Delsarte–Yudin bounds for 7 particles on a circle with the double-Gaussian potential exp(−r²) − 0.25 exp(−0.25r²)

N = 7 classical particles lie on the unit circle in ℝ², and r is the chord between two. The energy E sums exp(−r²) − 0.25 exp(−0.25r²) over all 21 pairs, and E₀ is its minimum. Particles may coincide.

Bounds, including those on the energy's second difference in N, are rounded outwards (lower ones down, upper ones up). Gaps and the slack on the trial come from the printed bounds, and shares of the slack are rounded so that they add up.

Write exp(−r²) − 0.25 exp(−0.25r²) as f(t), with t = x·y = 1 − r²/2. For a pair at the angle θ put P_k(t) = cos kθ. By the addition theorem, each structure factor S_k = 1 + (2/7) Σ_pairs P_k(t) is a sum of squares. For h = Σ c_k P_k,
E = 24.5 c₀ − 3.5 h(1) + Σ_pairs (f − h) + 3.5 Σ_(k≥1) c_k S_k,
so E₀ ≥ 24.5 c₀ − 3.5 h(1) if h ≤ f and c₁, c₂, … ≥ 0. Numerically f = 0.147 + 0.352 P₁ + 0.177 P₂ + 0.0568 P₃ + 0.0137 P₄ + 0.00266 P₅ + 0.000433 P₆ + (6.08×10⁻⁵) P₇ + (7.50×10⁻⁶) P₈ + … No coefficient with 1 ≤ k ≤ 20 is below −10⁻⁵.

Linear programs find h, and interval arithmetic proves h ≤ f. The dual optimum (uncertified) gives a particle w partners at each contact point t, and its first negative S_k shows the least degree worth trying next.
degree | t (w) with w ≥ 0.01 | f(t) | lower bound | next S_k ≤ −0.002 (k ≤ 30) | seconds
1 | −0.167 (6) | −0.043 | −0.90 | S₂ = −4.7 | 0.05
2 | −1 (2.2), 0.3 (3.8) | −0.074, 0.07 | 0.392 | S₃ = −4.2 | 0.04
3 | −0.75 (3.2), 0.5 (2.8) | −0.074, 0.173 | 0.868 | S₄ = −3.5 | 0.04
4 | −1 (1.3), −0.424 (2.5), 0.59 (2.2) | −0.074, −0.065, 0.237 | 0.9708 | S₅ = −2.3 | 0.05
5 | −0.901 (2), −0.223 (2), 0.623 (2) | −0.074, −0.049, 0.263 | 0.9841024 | – | 0.05

The best of 300 descents has, numerically, the same distances around every particle. Its pairs lie at t = −0.901 (×7), −0.223 (×7), 0.623 (×7), where f = −0.07431, −0.04894, 0.2638 (at the unrounded t). Its S_k start 0, 0, 0, 0, 0, 0, 7.0, 0. Its verified energy gives 0.9841024 ≤ E₀ ≤ 0.9841025. Random positions average 3.092, so the correlation energy (the amount that the upper bound saves) is 2.108. Relative to the correlation energy, the gap is 89% at degree 1, 28% at 2, 5.5% at 3, 0.63% at 4 and under 0.0001% at 5.

A short certificate is exactly
h = 0.14582 + 0.3498 P₁ + 0.1747 P₂ + 0.0551 P₃ + 0.0124 P₄ + 0.0018 P₅,
with h ≤ f proved on 11 subintervals. It has h(1) = 0.73962 against f(1) = 0.75, so E₀ ≥ 0.983920. Its slack on the trial is 0.000183. From unrounded values, the S_k supply under 0.1% of that. The table shares out the rest, assigning the trial's pairs to the nearest local minimum of f − h.
t | P₁, P₂, P₃, P₄, P₅ | f | h | pairs | share of slack
−0.897 | −0.897, 0.609, −0.196, −0.258, 0.658 | −0.07432 | −0.07433 | 7 | 8.3%
−0.237 | −0.237, −0.888, 0.658, 0.576, −0.931 | −0.05044 | −0.05045 | 7 | 35.1%
0.627 | 0.627, −0.214, −0.895, −0.909, −0.244 | 0.26680 | 0.26678 | 7 | 56.6%

The same h gives E₀ ≥ 0.07291N² − 0.36981N for every N.
N | lower | upper
5 | −0.0263 | −0.0011
6 | 0.40590 | 0.40829
7 | 0.983920 | 0.9841025
8 | 1.70776 | 1.71223
9 | 2.5774 | 2.5887
With the best bounds for 7, this puts E₀(8) − 2E₀(7) + E₀(6) between 0.1454 and 0.1524.